Casimir bounds for Fe₆ as a sulfide-bridged prismane

Sites 1, 3, 4, 6 are Fe²⁺ (s = 2); sites 2, 5 are Fe³⁺ (s = 5/2). H = Σ J Sᵢ·Sⱼ over 12 bonds (model values, cm⁻¹):
J = 150 on 1–2, 2–3, 4–5, 5–6
J = 100 on 1–3, 1–5, 2–4, 2–6, 3–5, 4–6
J = 50 on 1–6, 3–4
Bound E₀, the lowest of its 22,500 energies, by splitting H into solvable pieces.

Bounds are rounded outwards (lower ones down, upper ones up). Gaps, the slack and its shares come from the printed numbers.

If H is a sum of pieces, E₀ is at least the sum of their lowest eigenvalues. S(A) sums the spins on the sites A, so S(A)² = Σ s(s+1) + 2Σ Sᵢ·Sⱼ. Two such spins of sizes a and b, coupled to c (written a ⊗ b → c), have S(A)·S(B) = [c(c+1) − a(a+1) − b(b+1)]/2. Images are under the 4 symmetries generated by (1 3)(4 6) and (1 4)(2 5)(3 6).

Minimizing each bond, E₀ ≥ −4×150×2×(5/2 + 1) − 2×100×2×(2 + 1) − 4×100×2×(5/2 + 1) − 2×50×2×(2 + 1) = −8800. That would need S₁·S(2,3,5,6) = −2×7 − 2×6 = −26, below its minimum −20.

A star is a site with some of its neighbours. A linear program shares the couplings among stars:
  100 S₂·S(1,3,4,6) ≥ −100×(5/2)×(8 + 1) = −2250; likewise S₅·S(1,3,4,6)
  25 S₁·S(2,3,6) ≥ −25×2×(13/2 + 1) = −375; likewise S₃·S(1,2,4), S₄·S(3,5,6) and S₆·S(1,4,5)
  25 S₁·S(2,3) ≥ −25×2×(9/2 + 1) = −275; likewise S₃·S(1,2), S₄·S(5,6) and S₆·S(4,5)
Pairs in several pieces get their full J: 100 + 2×25 = 150 on 1–2; 4×25 = 100 on 1–3; 2×25 = 50 on 1–6 (and pairs equivalent by symmetry). So E₀ ≥ −2×2250 − 4×375 − 4×275 = −7100. No weights do better: ⟨Sᵢ·Sⱼ⟩ = −6.25 on 1–2, 2–3, 4–5, 5–6; −4.75 on 1–3, 4–6; −5 on 1–5, 2–4, 2–6, 3–5; −4 on 1–6, 3–4 obeys all such inequalities at this energy. But it makes S(1,2,3)² = 20.75 + 2×(−2×6.25 − 4.75) = −13.75, below its minimum 0.75.

Adding triangles:
  50 S₂·S(1,3,4,6) ≥ −50×(5/2)×(8 + 1) = −1125; likewise S₅·S(1,3,4,6)
  37.5 S(1,2,3)² ≥ 37.5×(1/2)×(3/2) = 28.125; likewise S(4,5,6)²
  12.5 S(1,2,6)² ≥ 12.5×(1/2)×(3/2) = 9.375; likewise S(1,5,6)², S(2,3,4)² and S(3,4,5)²
  12.5 S(1,3,5)² ≥ 12.5×(1/2)×(3/2) = 9.375; likewise S(2,4,6)²
Pairs in several pieces get their full J: 75 + 50 + 25 = 150 on 1–2; 75 + 25 = 100 on 1–3; 50 + 2×25 = 100 on 1–5; 2×25 = 50 on 1–6 (and pairs equivalent by symmetry). Subtract the squares' s(s+1) terms, 150×8.75 + 300×6 = 3112.5. So E₀ ≥ −2×1125 + 2×28.125 + 4×9.375 + 2×9.375 − 3112.5 = −5250. Bicliques such as S(1,4)·S(2,3,5,6) gain nothing.

S(A)², S(B)² and S(A)·S(B) commute, so mixed pieces are solvable too, bonded or not:
  100 S₂·S(1,3,4,6) + 15.5 S(1,3,4,6)² is least at 5/2 ⊗ 8 → 11/2: 100×(−22.5) + 15.5×72 = −1134 [2 images]
  −12 S(1,3)·S(4,6) + 4.5 S(1,3)² + 4.5 S(4,6)² is least at 4 ⊗ 4 → 8: −12×16 + 4.5×20 + 4.5×20 = −12
  50 S₂·S(1,3) + 14.5 S(1,3)² is least at 5/2 ⊗ 4 → 3/2: 50×(−12.5) + 14.5×20 = −335 [2 images]
  −50 S₁·S₄ ≥ −50×2×2 = −200; likewise S₃·S₆
Pairs in several pieces get their full J: 100 + 50 = 150 on 1–2; 2×31 + 29 + 9 = 100 on 1–3; 2×31 − 12 − 50 = 0 on 1–4; 2×31 − 12 = 50 on 1–6 (and pairs equivalent by symmetry). Subtract the squares' s(s+1) terms, 200×6 = 1200. So E₀ ≥ −2×1134 − 12 − 2×335 − 2×200 − 1200 = −4550.

Any state's mean energy bounds E₀ from above. A collinear state with 2, 5 down frustrates 1–3, 1–6, 3–4, 4–6 and gives −4×750 − 4×500 + 2×200 + 2×400 = −3800. In a coupled state Sᵢ acts as gᵢS(A) (projection theorem), with g = 1 at first. Joining A to B adds the energy K times the product S(A)·S(B), where K = Σ J gᵢgⱼ over the bonds between them:
  Align S(1,3,4,6) to 8: g = 1/4, inner bonds 2×100×4 + 2×50×4 = 1200.
  Align S(2,5) to 5: g = 1/2.
  S(1,3,4,6) with S(2,5), 8 ⊗ 5 → 3: product (12 − 72 − 30)/2 = −45, K = 4×150×(1/4)×(1/2) + 4×100×(1/4)×(1/2) = 125, energy −5625.
So E₀ ≤ 1200 − 5625 = −4425, with S = 3.

method | certified E₀ | relative gap to −4445.1
12 bonds | ≥ −8800.0 | 98.0%
+ 66 stars | ≥ −7100.0 | 60%
+ 8 triangles | ≥ −5250.0 | 18%
+ 30 bicliques | ≥ −5250.0 | 18%
7 pieces as above | ≥ −4550.0 | 2.4%
SDP, ⟨O†O⟩ ≥ 0 for O linear in the spins (6 moments, <0.1 s) | ≥ −5445.7 | 23%
SDP, O quadratic (45 moments, <0.1 s) | ≥ −4448.2 | 0.070%
collinear | ≤ −3800.0 | 15%
coupled | ≤ −4425.0 | 0.45%
diagonalization (blocks ≤ 365, 0.1 s) | −4445.2 to −4445.1 | 0

Uncertified ⟨Sᵢ·Sⱼ⟩, averaged over images, in the ground state (coupled state in brackets): −5.81 (−5.63) on 1–2, 4.00 (4.00) on 1–3, −5.40 (−5.63) on 1–5, 3.97 (4.00) on 1–6. The last split's slack, −4445.1 + 4550 = 104.9, divides among its pieces by how far their means in that state (from unrounded correlations) exceed their minima:
piece | mean | minimum | share with images
50 S₂·S(1,3) + 14.5 S(1,3)² | −290.5 | −335 | 85%
100 S₂·S(1,3,4,6) + 15.5 S(1,3,4,6)² | −1128.2 | −1134 | 11%
−50 S₁·S₄ | −198.6 | −200 | 3%
−12 S(1,3)·S(4,6) + 4.5 S(1,3)² + 4.5 S(4,6)² | −10.6 | −12 | 1%

Diagonalization finds S = 3 for the ground state. It puts other total spins, led by 2, above −4418.6, so at least 26.5 cm⁻¹ higher.